The magnetization curve of the spin-(½, 1, ½) Heisenberg chain of linked triangles

Each cell n ∈ ℤ has spins aₙ, bₙ and cₙ of lengths ½, 1 and ½ (ħ = 1), and

H = H₀ − h Sᶻ_total, with H₀ = Σₙ [aₙ·bₙ + bₙ·cₙ + aₙ·cₙ + 0.5 cₙ·aₙ₊₁].

Bound M, the ground state's Sᶻ per cell, for h ≥ 0.

Bounds on energies, M and h are rounded outwards (lower ones down, upper ones up). Widths come from the printed bounds.

Let e(h) be the ground-state energy per cell. At h = 1.8, the translates of

K = 0.45 a₁·b₁ + 0.55 a₂·b₂ + 0.55 b₁·c₁ + 0.45 b₂·c₂ + 0.5 a₁·c₁ + 0.5 a₂·c₂ + 0.5 c₁·a₂ − 0.75 aᶻ₁ − 1.05 aᶻ₂ − 0.9 bᶻ₁ − 0.9 bᶻ₂ − 1.05 cᶻ₁ − 0.75 cᶻ₂

add up to H. The lowest sectors of K begin at −2.390 for total Sᶻ = 1 (30 states), −2.687 for 2 (17), −2.680 for 3 (6) and −2.225 for 4 (1). So e(1.8) ≥ −2.687.

Below, L ≤ e comes in the same way from clusters of up to eight spins, with the best added operator that cancels between translates. These are separate certificates, which are not printed, and L(1.8) = −2.666 improves on the bound from K. A matrix-product state with ⟨H₀⟩ ≤ ε and magnetization m (both rounded safely) gives e ≤ U = ε − hm, rounded up. Reversing all spins shows that M ≥ 0 for h > 0. A ground state at h is a trial state at h′, so (h′ − h)M ≤ U(h) − L(h′), and the best h′ on each side gives the last column. A cluster certificate proves M = 2 for h > 2.501.

h | ε | m | U | L | proved M
0 | −1.77635 | 0 | −1.77635 | −1.77648 | within ±0.00027
0.2 | −1.77635 | 0 | −1.77635 | −1.77648 | 0 to 0.00040
0.4 | −1.77635 | 0 | −1.77635 | −1.77649 | 0 to 0.00080
0.6 | −1.77635 | 0 | −1.77635 | −1.77651 | 0 to 0.017
0.8 | −1.6566 | 0.1508 | −1.7772 | −1.7796 | 0.003 to 0.54
1 | −1.1473 | 0.7306 | −1.8779 | −1.8839 | 0.49 to 0.91
1.2 | −0.8499 | 1 | −2.0499 | −2.0595 | 0.83 to 1.03
1.4 | −0.8499 | 1 | −2.2499 | −2.2595 | 0.952 to 1.041
1.6 | −0.8499 | 1 | −2.4499 | −2.4595 | 0.97 to 1.09
1.8 | −0.6854 | 1.0942 | −2.6549 | −2.666 | 0.99 to 1.25
2 | −0.4129 | 1.2377 | −2.8883 | −2.904 | 1.11 to 1.38
2.2 | −0.0782 | 1.3968 | −3.1511 | −3.164 | 1.23 to 1.58
2.4 | 0.445 | 1.6233 | −3.4509 | −3.466 | 1.43 to 1.88
2.6 | 1.375 | 2 | −3.825 | −3.825 | 2

The trial energy −1.77635 exceeds L(0.6) by at most 0.00016, so M ≤ 0.00016/(0.6 − h) below 0.6. For 0 < h ≤ 0.45, this keeps M within 0 to 0.0011. The trial state at h = 0 has, averaged over n, ⟨aₙ·bₙ⟩ = −0.981, ⟨bₙ·cₙ⟩ = −0.981, ⟨aₙ·cₙ⟩ = 0.240 and ⟨cₙ·aₙ₊₁⟩ = −0.111.

The trial energy −0.8499 − h exceeds L(1.2) by at most 0.0096 and L(1.8) by at most 0.0161, so 1 − 0.0096/(h − 1.2) ≤ M ≤ 1 + 0.0161/(1.8 − h) in between. For 1.3 ≤ h ≤ 1.5, this keeps M within 0.90 to 1.06, where 1 is 1/2 of saturation. The trial state at h = 1.2 has, averaged over n, ⟨aᶻₙ⟩ = 0.438, ⟨bᶻₙ⟩ = 0.822, ⟨cᶻₙ⟩ = −0.260, ⟨aₙ·bₙ⟩ = 0.432, ⟨bₙ·cₙ⟩ = −0.860, ⟨aₙ·cₙ⟩ = −0.272 and ⟨cₙ·aₙ₊₁⟩ = −0.299.

At h = 1.4, the rows 1.2 and 1.8 give (−2.0595 + 2.2499)/0.2 ≤ M ≤ (−2.2499 + 2.666)/0.4. That interval depends on the cluster (a run of sites in the order a₁, b₁, c₁, a₂, …) as follows. The row a₁…c₂ beats the −2.687 of K on the same cluster, because K has only simple weights and no other added operator.

best of up to three clusters of each length, by the sum of both L | L(1.2) | L(1.8) | M(1.4) | width, as a part of saturation | time
a₁…a₂ | −2.173 | −2.747 | 0.38 to 1.25 | 44% | 0.09 s
c₁…a₃ | −2.123 | −2.702 | 0.63 to 1.14 | 26% | 0.1 s
a₁…c₂ | −2.079 | −2.684 | 0.85 to 1.09 | 12% | 0.3 s
a₁…a₃ | −2.062 | −2.67 | 0.93 to 1.06 | 6.5% | 0.7 s
first table (up to 8 spins) | −2.0595 | −2.666 | 0.952 to 1.041 | 4.5% | 4 s

The rounded table can't prove an exactly flat plateau, but it limits how wide one can be. A state of magnetization M has ⟨H₀⟩ ≥ L + hM for every row of the first table. To be a ground state it must lie at or below every trial energy, which is possible only between the fields listed here for chosen values of M.

M | ⟨H₀⟩ ≥ | lowest h | highest h
0 | −1.77648 | 0 | (−1.6566 + 1.77648)/0.1508 ≤ 0.80
1 | −0.8595 | (−0.8595 + 1.1473)/(1 − 0.7306) ≥ 1.06 | (−0.6854 + 0.8595)/(1.0942 − 1) ≤ 1.85